Three proposed lower bounds for 8 electrons (7 up, 1 down) in a 3D trap

In the 3D continuum and in oscillator units, 8 electrons (7 up, 1 down) have H = Σ (pᵢ² + rᵢ²)/2 + Σ 3/rᵢⱼ, with 28 pairs. E is the lowest energy.
Test these claims.
(a) The ground state without repulsion, at 21, has a mean rᵢⱼ² of 39/7. By Jensen's inequality E ≥ 21 + 84/√(39/7).
(b) Use 1/r ≥ 3/(2·3.3) − r²/(2·3.3³) and Σ rᵢⱼ² ≤ 8Σ rᵢ², then fill the softened oscillator: E ≥ 21·√(1 − 24/3.3³) + 126/3.3.
(c) Keep 0.3 of the trap with the kinetic energy, which scales the energy without repulsion, 21, and 0.7 with the repulsion, for a classical minimum: E ≥ 21·√0.3 + 0.7^(1/3)·126/24^(1/3).

Final and intermediate bounds are rounded outwards (lower ones down, upper ones up) unless marked otherwise, with their coefficients rounded in the safe direction. Gaps come from the printed bounds.

1. A determinant. Fill the unit oscillator's orbitals, labelled by Cartesian quanta: (0,0,0) (1,0,0) (0,1,0) (0,0,1) (1,1,0) (1,0,1) (0,1,1) for spin up; (0,0,0) for spin down. The pair distribution follows from the form factors ⟨a|e^(ik·r)|b⟩, quoted without e^(−x/2), where x = k²/2. Each mode contributes the Laguerre polynomial Lₙ(y) on the diagonal, and the squared modulus (m!/n!)y^(n−m)[Lₘ^(n−m)(y)]² between m < n quanta, with y half the square of that component of k.
Averaged over directions, the square of the diagonal form factors' sum is 64 − 48x + 12.2x² − 1.2x³ + x⁴/21.
Exchange removes the sum of all squared moduli, 7 + 2.2x² − 2x³/35 + x⁴/21 (spin up) and 1 (spin down).
Halving the rest, Σ⟨e^(ik·rᵢⱼ)⟩ = (28 − 24x + 5x² − 4x³/7)e^(−x). By Fourier transformation, xʲe^(−x) adds to ⟨rˢ⟩ the Gaussian's value times (−s/2)(1 − s/2)…(j − 1 − s/2).
In Σ⟨1/rᵢⱼ⟩ the powers of x count as 1, 1/2, 3/4, 15/8 times √(2/π), which gives (28 − 12 + 15/4 − 15/14)·√(2/π) ≤ 14.904.
No particle can lose a quantum, so the centre of mass is in its ground state, and the relative motion has the oscillator energy 9 + 21/2 = 39/2, half of it kinetic.

2. The upper bound. Stretching only the relative coordinates by t gives ⟨H⟩ ≤ 3/2 + 39/(4t²) + 39t²/4 + 44.712/t. At t = 1.44, E ≤ 57.47.

3. A bound that holds. 1/r is convex in r², so 1/r ≥ 3/(2d) − r²/(2d³) for any d > 0, which leaves a solvable oscillator. The sum of rᵢⱼ² is the particle number times the sum of squared distances from the centre of mass, so only the relative modes soften, to a frequency Ω. Here Ω² = 1 − 24/d³ and the constant is 126/d. Filling shells, the relative modes give at least (39/2)Ω. At and near the optimized d:
d = 2.9: Ω = √(1 − 24/2.9³) ≥ 0.1262 and E ≥ 3/2 + (39/2)·0.1262 + 126/2.9 ≥ 47.40
d = 3.2: Ω = √(1 − 24/3.2³) ≥ 0.5172 and E ≥ 3/2 + (39/2)·0.5172 + 126/3.2 ≥ 50.96
d = 4: Ω = √(1 − 24/4³) ≥ 0.7905 and E ≥ 3/2 + (39/2)·0.7905 + 126/4 ≥ 48.41

4. The claims.
(a) comes to about 56.59, which the bounds here don't decide. The argument fails. Jensen's inequality needs the mean rᵢⱼ² of the interacting state, which is free to expand.
(b) comes to 50.28 (rounded down), and is sound. It softens the centre of mass too, which step 3 avoids.
(c) comes to 50.28 (rounded down), and is sound. The trap is at least Σ rᵢⱼ²/16, and each of the 28 terms 0.7r²/16 + 3/r is bounded by its own minimum.

Result: 50.96 ≤ E ≤ 57.47. Relative to the trial energy's rise above the free level, 57.47 − 21 = 36.47, the gaps are 17.9% (tangent), 19.7% (claim (b)) and 19.7% (claim (c)).